Entropy of a four-state model with exclusions on the square lattice

Each site of the infinite square lattice is in one of the states a, b, c, d. Nearest neighbours may not form the pairs bc, bd, cc or dd, in either order. All allowed configurations have weight 1. Bound κ = lim Z^(1/N), where Z sums these weights on a rectangle of N sites with free boundaries. The entropy per site is ln κ.

Bounds are rounded outwards (lower ones down, upper ones up). Gaps and percentages come from the printed numbers.

Let λₙ and μₙ be the growth factors of Z per row on an open strip and on a cylinder, with rows of n sites. Building Z column by column instead uses a matrix S that is symmetric, because the weights are mirror symmetric. Rayleigh's principle for S, with half of a strip as trial vector, gives κ^(n−m) ≥ λₙ/λₘ for odd m < n, and tr Sⁿ gives κⁿ ≤ μₙ for even n (Calkin–Wilf).

Each growth factor is the top eigenvalue of a transfer matrix T. Rows equivalent under spatial symmetry or exchanging c with d form one class. Entry (i, j) sums the weights of all rows of class j that can follow one of class i. Rows that are forbidden, or that nothing can follow, are left out.

Strip of 1, on a, b, c: T = [1 1 2; 1 1 0; 1 0 1] has the characteristic factor x² − 2x − 2, so λ₁ = 1 + √3 ≈ 2.7321.
Strip of 2, on aa, ab, ac, bb, cd: T = [1 2 4 1 2; 1 2 2 1 0; 1 1 3 0 1; 1 2 0 1 0; 1 0 2 0 1] has the characteristic factor x³ − 6x² − 2x + 4, so λ₂ ≈ 6.2182. Closing it changes nothing, so μ₂ = λ₂.
Strip of 3, on aaa, aab, aac, aba, abb, aca, acd, bab, bac, bbb, cac, cad, cdc: T = [1 2 4 1 2 2 4 1 4 1 2 2 2; 1 2 2 1 2 2 2 1 2 1 0 0 0; 1 1 3 1 1 2 3 0 1 0 1 1 1; 1 2 4 1 2 0 0 1 4 1 2 2 0; 1 2 2 1 2 0 0 1 2 1 0 0 0; 1 2 4 0 0 1 2 1 4 0 2 2 1; 1 1 3 0 0 1 2 0 1 0 1 1 1; 1 2 0 1 2 2 0 1 0 1 0 0 0; 1 1 1 1 1 2 1 0 1 0 0 0 0; 1 2 0 1 2 0 0 1 0 1 0 0 0; 1 0 2 1 0 2 2 0 0 0 1 0 1; 1 0 2 1 0 2 2 0 0 0 0 1 0; 1 0 2 0 0 1 2 0 0 0 1 0 1] maps (43, 27, 27, 31, 20, 31, 20, 18, 17, 14, 18, 17, 14) to (616, 390, 390, 446, 288, 446, 288, 262, 247, 200, 262, 247, 200), so 200/14 ≤ λ₃ ≤ 262/18. Numerically, λ₃ ≈ 14.422.
Cylinder of 3, on aaa, aab, aac, abb, acd, bbb: T = [1 3 6 3 6 1; 1 3 4 3 2 1; 1 2 5 1 4 0; 1 3 2 3 0 1; 1 1 4 0 3 0; 1 3 0 3 0 1] maps (56, 41, 38, 30, 27, 24) to (683, 499, 466, 369, 330, 293), so 499/41 ≤ μ₃ ≤ 369/30. Numerically, μ₃ ≈ 12.231.
Cylinder of 4, on aaaa, aaab, aaac, aabb, aacd, abab, abac, abbb, acac, acad, acdc, bbbb, cdcd: T = [1 4 8 4 8 2 8 4 4 4 8 1 2; 1 4 6 4 4 2 6 4 2 2 2 1 0; 1 3 7 2 6 1 5 1 3 3 5 0 1; 1 4 4 4 2 2 4 4 0 0 0 1 0; 1 2 6 1 5 0 2 0 2 2 4 0 1; 1 4 4 4 0 2 4 4 2 2 0 1 0; 1 3 5 2 2 1 5 1 2 2 1 0 0; 1 4 2 4 0 2 2 4 0 0 0 1 0; 1 2 6 0 4 1 4 0 3 2 4 0 1; 1 2 6 0 4 1 4 0 2 3 2 0 0; 1 1 5 0 4 0 1 0 2 1 4 0 1; 1 4 0 4 0 2 0 4 0 0 0 1 0; 1 0 4 0 4 0 0 0 2 0 4 0 1] maps (27, 19, 19, 13, 13, 14, 13, 10, 14, 13, 10, 8, 8) to (795, 549, 549, 385, 385, 413, 384, 295, 413, 384, 295, 231, 231), so 231/8 ≤ μ₄ ≤ 385/13. Numerically, μ₄ ≈ 29.292.

Each eigenvalue lies between a Rayleigh quotient and the largest ratio (Tv)ᵢ/vᵢ of a positive vector (Collatz–Wielandt), and what follows uses those enclosures unrounded, or the exact values. The table takes the best m, and gives the least gap so far in ln κ over the entropy, Δ ≈ 0.840 per site. The time at n = 5 includes finding μ₅.
n | m | κ ≥ | κ ≤ | gap/Δ | time
2 | 1 | 2.2760 | 2.4937 | 11% | <0.01 s
3 | 1 | 2.2976 | – | 9.8% | <0.01 s
4 | 3 | 2.3154 | 2.3265 | 0.57% | <0.01 s
5 | 3 | 2.3156 | – | 0.56% | 0.02 s
6 | 5 | 2.31586 | 2.31683 | 0.050% | 0.06 s
7 | 5 | 2.31586 | – | 0.050% | 0.05 s
8 | 7 | 2.31586 | 2.31598 | 0.0062% | 2 s
9 | 7 | 2.31586 | – | 0.0062% | 1 s

Parity matters here: λ₃/λ₂ = 2.3194 exceeds κ and μ₃^(1/3) = 2.304 is below κ.

Altogether 2.31586 ≤ κ ≤ 2.31598, so 0.839781 ≤ ln κ ≤ 0.839833. Averaging each interaction independently, like Pauling, gives κ ≈ 4 × (5/8)² = 1.5625, whose logarithm lies 47% of Δ below the lower bound.